The minimal polynomial of five Pauli strings on two qubits

Each site has a spin ½ with Pauli matrices X, Y, Z, and a string is a product of these. Without writing a matrix, find the lowest eigenvalue E₀ of
  (a) H = Z₂ + X₁X₂ − X₁Z₂ + Y₁Z₂ − Y₁Y₂
  (b) H = 2Z₂ − X₁X₂ + 3X₁Z₂ − Y₁Z₂ + 3Y₁Y₂
  (c) H = 3Z₂ + 3X₁X₂ + 3X₁Z₂ + 2Y₁Z₂ − 2Y₁Y₂

Bounds are rounded outwards (lower ones down, upper ones up). Percentages come from the rounded numbers as printed, and are rounded up.

(a) In H², only commuting pairs leave cross terms:
  2(Z₂)(−X₁Z₂) = −2X₁
  2(Z₂)(Y₁Z₂) = 2Y₁
  2(X₁X₂)(Y₁Z₂) = 2Z₁Y₂
  2(X₁X₂)(−Y₁Y₂) = 2Z₁Z₂
  2(−X₁Z₂)(−Y₁Y₂) = 2Z₁X₂
Multiplying on,
  H² = 5 − 2X₁ + 2Y₁ + 2Z₁Y₂ + 2Z₁Z₂ + 2Z₁X₂
  H³ = 9Z₂ + 9X₁X₂ − 9X₁Z₂ + 9Y₁Z₂ − 9Y₁Y₂ − 2X₂ − 2Y₂ + 2Y₁X₂ + 2Z₁ − 2X₁Y₂
  H⁴ = 45 − 20X₁ + 20Y₁ + 20Z₁Y₂ + 20Z₁Z₂ + 20Z₁X₂

Try H⁴ = a + bH + cH² + dH³. Four of the coefficients require
  X₁: −2c = −20
  X₂: −2d = 0
  constant: a + 5c = 45
  Z₂: b + 9d = 0
The only solution is a = −5, b = 0, c = 10, d = 0, and it fits every string. No lower degree works, so the eigenvalues are exactly the roots of x⁴ − 10x² + 5. The largest x² is 5 + 2√5 ≈ 9.4721, so E₀ = −√(5 + 2√5).

For comparison, take the state (unnormalized, with Z = 1 on ↑):
  4|↑↑⟩ + (3 + 3i)|↑↓⟩ + (1 − i)|↓↑⟩ − 7|↓↓⟩ on sites 1 and 2, with ⟨Z₂⟩ = −49/85, ⟨X₁X₂⟩ = −56/85, ⟨X₁Z₂⟩ = 10/17, ⟨Y₁Y₂⟩ = 56/85, ⟨Y₁Z₂⟩ = −10/17
This gives ⟨H⟩ = −49/85 − 56/85 − 10/17 − 10/17 − 56/85 = −261/85 ≤ −3.0705. So −3.0777 ≤ E₀ ≤ −3.0776, and that state misses at most 0.24% of E₀.

(b) The cross terms are
  2(2Z₂)(3X₁Z₂) = 12X₁
  2(2Z₂)(−Y₁Z₂) = −4Y₁
  2(−X₁X₂)(−Y₁Z₂) = 2Z₁Y₂
  2(−X₁X₂)(3Y₁Y₂) = 6Z₁Z₂
  2(3X₁Z₂)(3Y₁Y₂) = 18Z₁X₂
Multiplying on,
  H² = 24 + 12X₁ − 4Y₁ + 2Z₁Y₂ + 6Z₁Z₂ + 18Z₁X₂
  H³ = 88Z₂ − 44X₁X₂ + 150X₁Z₂ − 34Y₁Z₂ + 132Y₁Y₂ − 12X₂ − 12Y₂ − 6Y₁X₂ + 12Z₁ + 18X₁Y₂
  H⁴ = 1100 + 576X₁ − 192Y₁ + 96Z₁Y₂ + 288Z₁Z₂ + 864Z₁X₂

Try H⁴ = a + bH + cH² + dH³. Four of the coefficients require
  X₁: 12c = 576
  X₂: −12d = 0
  constant: a + 24c = 1100
  Z₂: 2b + 88d = 0
The only solution is a = −52, b = 0, c = 48, d = 0, which fits every string and gives x⁴ − 48x² + 52. The largest x² is 24 + 2√131 ≈ 46.8910, so E₀ = −√(24 + 2√131).

For comparison, start from the state with X₁Z₂ = Y₁Y₂ = −1. With c = cos θ and s = sin θ, U = exp(iθG/2) has U†PU = cP + i·sPG if P anticommutes with G. Apply U in turn for
  G = Y₁X₂, c₁ = 4/5, s₁ = −3/5
  G = Y₂, c₂ = 40/41, s₂ = 9/41
  G = Z₁, c₃ = 40/41, s₃ = 9/41
Only products of the fixed strings have nonzero means in the starting state, so ⟨Z₂⟩ = s₁c₂ = −24/41, ⟨X₁X₂⟩ = s₂c₃ = 360/1681, ⟨X₁Z₂⟩ = −c₂c₃ = −1600/1681, ⟨Y₁Z₂⟩ = c₂s₃ = 360/1681, ⟨Y₁Y₂⟩ = −c₁c₃ = −32/41. This gives ⟨H⟩ = 2·(−24/41) − 360/1681 + 3·(−1600/1681) − 360/1681 + 3·(−32/41) ≤ −6.7959. So −6.8478 ≤ E₀ ≤ −6.8477, and that state misses at most 0.76% of E₀.

(c) The cross terms are
  2(3Z₂)(3X₁Z₂) = 18X₁
  2(3Z₂)(2Y₁Z₂) = 12Y₁
  2(3X₁X₂)(2Y₁Z₂) = 12Z₁Y₂
  2(3X₁X₂)(−2Y₁Y₂) = 12Z₁Z₂
  2(3X₁Z₂)(−2Y₁Y₂) = −12Z₁X₂
Multiplying on,
  H² = 35 + 18X₁ + 12Y₁ + 12Z₁Y₂ + 12Z₁Z₂ − 12Z₁X₂
  H³ = 183Z₂ + 153X₁X₂ + 183X₁Z₂ + 142Y₁Z₂ − 142Y₁Y₂ + 54X₂ − 24Y₂ − 36Y₁X₂ + 36Z₁ + 24X₁Y₂
  H⁴ = 2125 + 1260X₁ + 840Y₁ + 840Z₁Y₂ + 840Z₁Z₂ − 840Z₁X₂

Try H⁴ = a + bH + cH² + dH³. Four of the coefficients require
  X₁: 18c = 1260
  X₂: 54d = 0
  constant: a + 35c = 2125
  Z₂: 3b + 183d = 0
The only solution is a = −325, b = 0, c = 70, d = 0, which fits every string and gives x⁴ − 70x² + 325 = (x² − 65)(x² − 5). The factor x² − 65 first vanishes at −√65 ≈ −8.06 and x² − 5 first vanishes at −√5 ≈ −2.24. The lowest root is −√65 ≈ −8.0623.

Dividing out that root leaves q(x) = x³ − √65 x² − 5x + 5√65, with q(E₀) = −120√65, and the projector on the lowest level is
  q(H)/q(E₀) = (1/4)[1 − (28√65/325)Z₂ − (23√65/325)X₁X₂ − (28√65/325)X₁Z₂ − (22√65/325)Y₁Z₂ + (22√65/325)Y₁Y₂ + (3/5)X₁ + (2/5)Y₁ + (2/5)Z₁Y₂ + (2/5)Z₁Z₂ − (2/5)Z₁X₂ − (9√65/325)X₂ + (4√65/325)Y₂ + (6√65/325)Y₁X₂ − (6√65/325)Z₁ − (4√65/325)X₁Y₂].
Its trace is 4·(1/4) = 1, the number of ground states, and each coefficient in the bracket is that string's mean over them. As a check, ⟨H⟩ = 3·(−28√65/325) + 3·(−23√65/325) + 3·(−28√65/325) + 2·(−22√65/325) − 2·(22√65/325) = −√65.